Concavity between exact solutions for a sextic potential on the half-line

(a) A particle on the half-line x > 0, with ψ(0) = 0, has H = −d²/dx² + V with V = x⁶/4 + x⁴/2 − 13x²/4 (ħ²/2m = 1). E₀ is its lowest energy. Enclose E₀ using nearby potentials whose lowest states are known in closed form.
(b) As in (a), with V = 9x⁶/4 + 3x⁴/2 − 41x²/4.

Bounds, including those on roots, are rounded outwards (lower ones down, upper ones up). Gaps and percentages come from the rounded numbers as printed.

(a) Writing ψ = xf(x) makes f a radial function in 3 dimensions, with ∇²f = f″ + 2f′/x and weight x².

Let λ be the coefficient of x² in V, here −13/4. The lowest level E(λ) is a minimum of linear functions, so it is concave. With φ = e^(−x⁴/8 − x²/4),
  Hφ = [(λ + 9/4)x² + 3/2]φ
  H(x²φ) = [(λ + 17/4)x⁴ + 7x²/2 − 6]φ
  H(x⁴φ) = [(λ + 25/4)x⁶ + 11x⁴/2 − 20x²]φ
At λ = −2N − 9/4, H keeps polynomials of degree N in x², times φ. The N + 1 eigenfunctions so found have at most N nodes in x > 0, so they are the lowest.

N = 0, λ = −9/4: E = 3/2.

N = 1, λ = −17/4: the matrix [[3/2, −6], [−2, 7/2]] has the characteristic polynomial E² − 5E − 27/4, with lowest root 5/2 − √13, between −1.1056 and −1.1055.

N = 2, λ = −25/4: the matrix [[3/2, −6, 0], [−4, 7/2, −20], [0, −2, 11/2]] has the characteristic polynomial (2E + 9)(4E² − 60E + 145)/8, with lowest root −9/2.

The chord from N = 0 to 1 lies under the curve, so E₀ ≥ (1/2)(1.5) + (1/2)(−1.1056) ≥ 0.1972. The chord from N = 2 to 1, continued, lies over it: E₀ ≤ (3/2)(−1.1055) − (1/2)(−4.5) ≤ 0.5918.

A trial state does better. Take f = (1 + 3x²/2)φ with φ = e^(−9x²/8), so that f′/φ = 3x/4 − 27x³/8. Averaging over the normalized φ², ⟨xⁿ⁺²⟩/⟨xⁿ⟩ = 2(n + 3)/9, so ⟨x²⟩ = 2/3, ⟨x⁴⟩ = 20/27, ⟨x⁶⟩ = 280/243, ⟨x⁸⟩ = 560/243 and ⟨x¹⁰⟩ = 12320/2187. Then
  norm = ⟨9x⁴/4 + 3x² + 1⟩ = 5/3 + 2 + 1 = 14/3
  kinetic = ⟨729x⁶/64 − 81x⁴/16 + 9x²/16⟩ = 105/8 − 15/4 + 3/8 = 39/4
  potential = ⟨9x¹⁰/16 + 15x⁸/8 − 89x⁶/16 − 37x⁴/4 − 13x²/4⟩ = 770/243 + 350/81 − 3115/486 − 185/27 − 13/6 = −643/81
and E₀ ≤ (39/4 − 643/81)/(14/3) = 587/1512 < 0.3883.

So 0.1972 ≤ E₀ ≤ 0.3883, a gap of 6.0% of the zero-point energy (3.19). Numerically (uncertified) E₀ ≈ 0.28460. On the same scale the lower bound misses it by 2.7%, and the upper bounds 0.5918 and 0.3883 by 9.6% and 3.3%.

(b) Let λ be the coefficient of x² in V, here −41/4. With φ = e^(−3x⁴/8 − x²/4),
  Hφ = [(λ + 29/4)x² + 3/2]φ
  H(x²φ) = [(λ + 53/4)x⁴ + 7x²/2 − 6]φ
  H(x⁴φ) = [(λ + 77/4)x⁶ + 11x⁴/2 − 20x²]φ
At λ = −6N − 29/4, H keeps polynomials of degree N in x², times φ.

N = 0, λ = −29/4: E = 3/2.

N = 1, λ = −53/4: the matrix [[3/2, −6], [−6, 7/2]] has the characteristic polynomial E² − 5E − 123/4, with lowest root 5/2 − √37, between −3.5828 and −3.5827.

N = 2, λ = −77/4: the matrix [[3/2, −6, 0], [−12, 7/2, −20], [0, −6, 11/2]] has the characteristic polynomial E³ − 21E²/2 − 637E/4 + 4377/8, with lowest root between −10.2484 and −10.2483.

The chord from N = 0 to 1 lies under the curve, so E₀ ≥ (1/2)(1.5) + (1/2)(−3.5828) ≥ −1.0414. The chord from N = 2 to 1, continued, lies over it: E₀ ≤ (3/2)(−3.5827) − (1/2)(−10.2484) ≤ −0.2498.

A trial state does better. Take f = (1 + 7x²/2)φ with φ = e^(−7x²/4), so that f′/φ = 7x/2 − 49x³/4. Averaging over the normalized φ², ⟨xⁿ⁺²⟩/⟨xⁿ⟩ = (n + 3)/7, so ⟨x²⟩ = 3/7, ⟨x⁴⟩ = 15/49, ⟨x⁶⟩ = 15/49, ⟨x⁸⟩ = 135/343 and ⟨x¹⁰⟩ = 1485/2401. Then
  norm = ⟨49x⁴/4 + 7x² + 1⟩ = 15/4 + 3 + 1 = 31/4
  kinetic = ⟨2401x⁶/16 − 343x⁴/4 + 49x²/4⟩ = 735/16 − 105/4 + 21/4 = 399/16
  potential = ⟨441x¹⁰/16 + 273x⁸/8 − 1805x⁶/16 − 281x⁴/4 − 41x²/4⟩ = 13365/784 + 5265/392 − 27075/784 − 4215/196 − 123/28 = −5871/196
and E₀ ≤ (399/16 − 5871/196)/(31/4) = −3933/6076 < −0.6473.

So −1.0414 ≤ E₀ ≤ −0.6473, a gap of 7.0% of the zero-point energy (5.65). Numerically (uncertified) E₀ ≈ −0.85977. On the same scale the lower bound misses it by 3.2%, and the upper bounds −0.2498 and −0.6473 by 11% and 3.8%.